Building the Kantorovich potential of four electrons on 11 sites of a face-centred cubic lattice

A finite lattice model has four electrons, at most one per site. With coordinates in units of 1/√2, the sites are A (1,2,0), B (1,1,1), C (3,1,1), D (2,2,1), E (1,0,2), F (2,1,2), G (1,2,2), H (3,2,2), J (0,0,3), K (1,1,3), L (2,2,3). The softened Coulomb pair energy 300/√(r² + 9) is rounded to w = 95, 90, 87, 83, 80, 77, 75 at squared distances r² = 1, 2, 3, 4, 5, 6, 7. The mean occupations are ρ = A 0.1, B 0.25, C 0.15, D 0.2, E 0.3, F 0.35, G 0.35, H 0.25, J 0.3, K 0.8, L 0.95. A plan is a mixture of configurations (lists of occupied sites) with these means, and V is the least mean repulsion of any plan. No quantum state with these occupations has less.

The pair energies are
   B  C  D  E  F  G  H  J  K  L
A 95 87 95 83 87 90 83 75 80 80
B    90 95 95 95 95 87 87 90 87
C       95 87 95 87 95 75 83 87
D          87 95 95 95 77 87 90
E             95 90 83 95 95 87
F                95 95 87 95 95
G                   90 87 95 95
H                      75 87 95
J                         95 83
K                            95

Given any potential u on the sites, call a configuration's repulsion minus its sum of u its net energy. If c is the lowest of the 330 net energies, averaging gives V ≥ c + Σ u_i ρ_i. Start from the Fermi–Amaldi potential, 3/4 of Σ_{j≠i} w_ij ρ_j, rounded: u = A 244, B 255, C 251, D 257, E 251, F 258, G 255, H 251, J 239, K 222, L 209. The lowest is ACHJ, with c = 490 − 244 − 251 − 251 − 239 = −495, so V ≥ −495 + 942.65 = 447.65.

If every lowest configuration has at most k electrons in a set S, but ρ(S) > k, raising u on S by δ gains δ(ρ(S) − k), until a fuller configuration ties. Each step scans many sets for an S with a large gain. It lists the configurations that are lowest, then one that ties with them soonest and its present net energy.
1. S = KL has ρ = 1.75 but gets none from ACHJ. ACJK has 1 there, at 495 − 244 − 251 − 239 − 222 = −461, so δ = 34. Now u = (244, 255, 251, 257, 251, 258, 255, 251, 239, 256, 243), c = −495, V ≥ 507.15.
2. S = BEFGJKL has ρ = 3.3 but gets at most 2 from ACHJ, ACJK, AHJK. BCJK has 3 there, at 520 − 255 − 251 − 239 − 256 = −481, so δ = 14. Now u = (244, 269, 251, 257, 265, 272, 269, 251, 253, 270, 257), c = −523, V ≥ 525.35.
3. S = DFGHKL has ρ = 2.9 but gets at most 2 from ACJK, AHJK, BCJK. DFJK has 3 there, at 536 − 257 − 272 − 253 − 270 = −516, so δ = 7. Now u = (244, 269, 251, 264, 265, 279, 276, 258, 253, 277, 264), c = −537, V ≥ 531.65.
4. S = L has ρ = 0.95 but gets none from AHJK, DFJK, FGHJ. AFJL has 1 there, at 507 − 244 − 279 − 253 − 264 = −533, so δ = 4. Now u = (244, 269, 251, 264, 265, 279, 276, 258, 253, 277, 268), c = −537, V ≥ 535.45.
5. S = CGKL has ρ = 2.25 but gets 1 from AFJL, AHJK, DFJK, DFJL, FGHJ. AFKL has 2 there, at 532 − 244 − 279 − 277 − 268 = −536, so δ = 1. Now u = (244, 269, 252, 264, 265, 279, 277, 258, 253, 278, 269), c = −538, V ≥ 536.7.
6. S = HL has ρ = 1.2 but gets at most 1 from AFJL, AFKL, AHJK, BFGK, BFKL, BGHK, CGJK, DFJK, DFJL, EGHK, FGHJ. BHJL has 2 there, at 514 − 269 − 258 − 253 − 269 = −535, so δ = 3. Now u = (244, 269, 252, 264, 265, 279, 277, 261, 253, 278, 272), c = −541, V ≥ 537.3.
7. S = EL has ρ = 1.25 but gets at most 1 from AFJL, AFKL, AHJK, BFKL, BGHK, BHJL, DFJL, EGHK, FGHJ. AEKL has 2 there, at 520 − 244 − 265 − 278 − 272 = −539, so δ = 2. Now u = (244, 269, 252, 264, 267, 279, 277, 261, 253, 278, 274), c = −543, V ≥ 537.8.
8. S = CDGKL has ρ = 2.45 but gets at most 2 from AEKL, AFJL, AFKL, BFKL, BHJL, DFJL, EGHK. CGJL has 3 there, at 514 − 252 − 277 − 253 − 274 = −542, so δ = 1. Now u = (244, 269, 253, 265, 267, 279, 278, 261, 253, 279, 275), c = −545, V ≥ 538.25.
9. S = CEFHJKL has ρ = 3.1 but gets 3 from AEKL, AFKL, BFKL, CGJL, DEKL, DFJL, DJKL, EGHK. CJKL has 4 there, at 518 − 253 − 253 − 279 − 275 = −542, so δ = 3. Now u = (244, 269, 256, 265, 270, 282, 278, 264, 256, 282, 278), c = −554, V ≥ 538.55.
10. S = HL has ρ = 1.2 but gets 1 from AEKL, AFKL, BFKL, CGJL, CJKL, DEKL, DFJL, DJKL, EGHK. BHJL has 2 there, at 514 − 269 − 264 − 256 − 278 = −553, so δ = 1. Now u = (244, 269, 256, 265, 270, 282, 278, 265, 256, 282, 279), c = −555, V ≥ 538.75.
11. S = GKL has ρ = 2.1 but gets at most 2 from AEKL, AFKL, BFKL, BHJL, CGJL, CJKL, DEKL, DFJL, DJKL, EGHK. CGKL has 3 there, at 542 − 256 − 278 − 282 − 279 = −553, so δ = 2. Now u = (244, 269, 256, 265, 270, 282, 280, 265, 256, 284, 281), c = −559, V ≥ 538.95.
12. S = HL has ρ = 1.2 but gets 1 from AEKL, AFKL, BFKL, CGJL, CGKL, CJKL, DEKL, DJKL, EGHK. BHKL has 2 there, at 541 − 269 − 265 − 284 − 281 = −558, so δ = 1. Now u = (244, 269, 256, 265, 270, 282, 280, 266, 256, 284, 282), c = −560, V ≥ 539.15.
13. S = DFGHL has ρ = 2.1 but gets at most 2 from AEKL, AFKL, BFKL, BHKL, CGJL, CGKL, CJKL, DEKL, DJKL, EGHK, EHKL. GHJL has 3 there, at 525 − 280 − 266 − 256 − 282 = −559, so δ = 1. Now u = (244, 269, 256, 266, 270, 283, 281, 267, 256, 284, 283), c = −562, V ≥ 539.25.
14. S = EFGJKL has ρ = 3.05 but gets at most 3 from AFKL, BFKL, BHKL, CGJL, CGKL, DEKL, DJKL, EGHK, EHKL, GHJL. EGKL has 4 there, at 557 − 270 − 281 − 284 − 283 = −561, so δ = 1. Now u = (244, 269, 256, 266, 271, 284, 282, 267, 257, 285, 284), c = −565, V ≥ 539.3.

The lowest configurations can now be mixed into ρ, and such a plan attains the bound:
probability | configuration | repulsion | sum of u
0.25 | BFKL | 95 + 90 + 87 + 95 + 95 + 95 = 557 | 1122
0.1 | AFKL | 87 + 80 + 80 + 95 + 95 + 95 = 532 | 1097
0.1 | CGJL | 87 + 75 + 87 + 87 + 95 + 83 = 514 | 1079
0.1 | DEKL | 87 + 87 + 90 + 95 + 87 + 95 = 541 | 1106
0.1 | DJKL | 77 + 87 + 90 + 95 + 83 + 95 = 527 | 1092
0.1 | EHKL | 83 + 95 + 87 + 87 + 95 + 95 = 542 | 1107
0.1 | GHJL | 90 + 87 + 95 + 75 + 95 + 83 = 525 | 1090
0.05 | CGKL | 87 + 83 + 87 + 95 + 95 + 95 = 542 | 1107
0.05 | EGHK | 90 + 83 + 95 + 90 + 95 + 87 = 540 | 1105
0.05 | EGKL | 90 + 95 + 87 + 95 + 95 + 95 = 557 | 1122
Hence V = 0.25·557 + 0.1·532 + 0.1·514 + 0.1·541 + 0.1·527 + 0.1·542 + 0.1·525 + 0.05·542 + 0.05·540 + 0.05·557 = 539.3, which is 88.82 below the mean field, Σ_{i<j} w_ij ρ_i ρ_j ≈ 628.12. Relative to that 88.82, the gap was 103% initially, 8.6% after step 3, 1.7% after step 7, 0.39% after step 11 and 0.056% after step 13.

Since c doesn't depend on ρ, the same u is a tangent bound for every other density:
charge moved | tangent bound | exact | an optimal plan
0.05 from A to E | 539.3 + 0.05·27 = 540.65 | 540.65 | 0.25 BFKL + 0.15 CGJL + 0.15 EHKL + 0.1 DEKL + 0.1 DJKL + 0.05 AFKL + 0.05 EGHK + 0.05 EGKL + 0.05 FGKL + 0.05 GHJL
0.05 from A to K | 539.3 + 0.05·41 = 541.35 | 541.35 | 0.25 BFKL + 0.15 DJKL + 0.15 EHKL + 0.1 CGJL + 0.05 AFKL + 0.05 CGKL + 0.05 DEKL + 0.05 EGHK + 0.05 EGKL + 0.05 FGKL + 0.05 GHJL
0.2 from J to D | 539.3 + 0.2·9 = 541.1 | 542.05 | 0.15 CGKL + 0.15 DEKL + 0.1 AFKL + 0.1 BDKL + 0.1 BHKL + 0.1 DFJL + 0.1 EGHL + 0.05 BFKL + 0.05 DFKL + 0.05 EGHK + 0.05 FGKL
0.6 from L to F | 539.3 + 0.6·0 = 539.3 | 544.6 | 0.25 BFKL + 0.15 CFGK + 0.1 AFJL + 0.1 DEFK + 0.1 DFJK + 0.1 EFHK + 0.1 FGHJ + 0.05 EFGK + 0.05 EGHK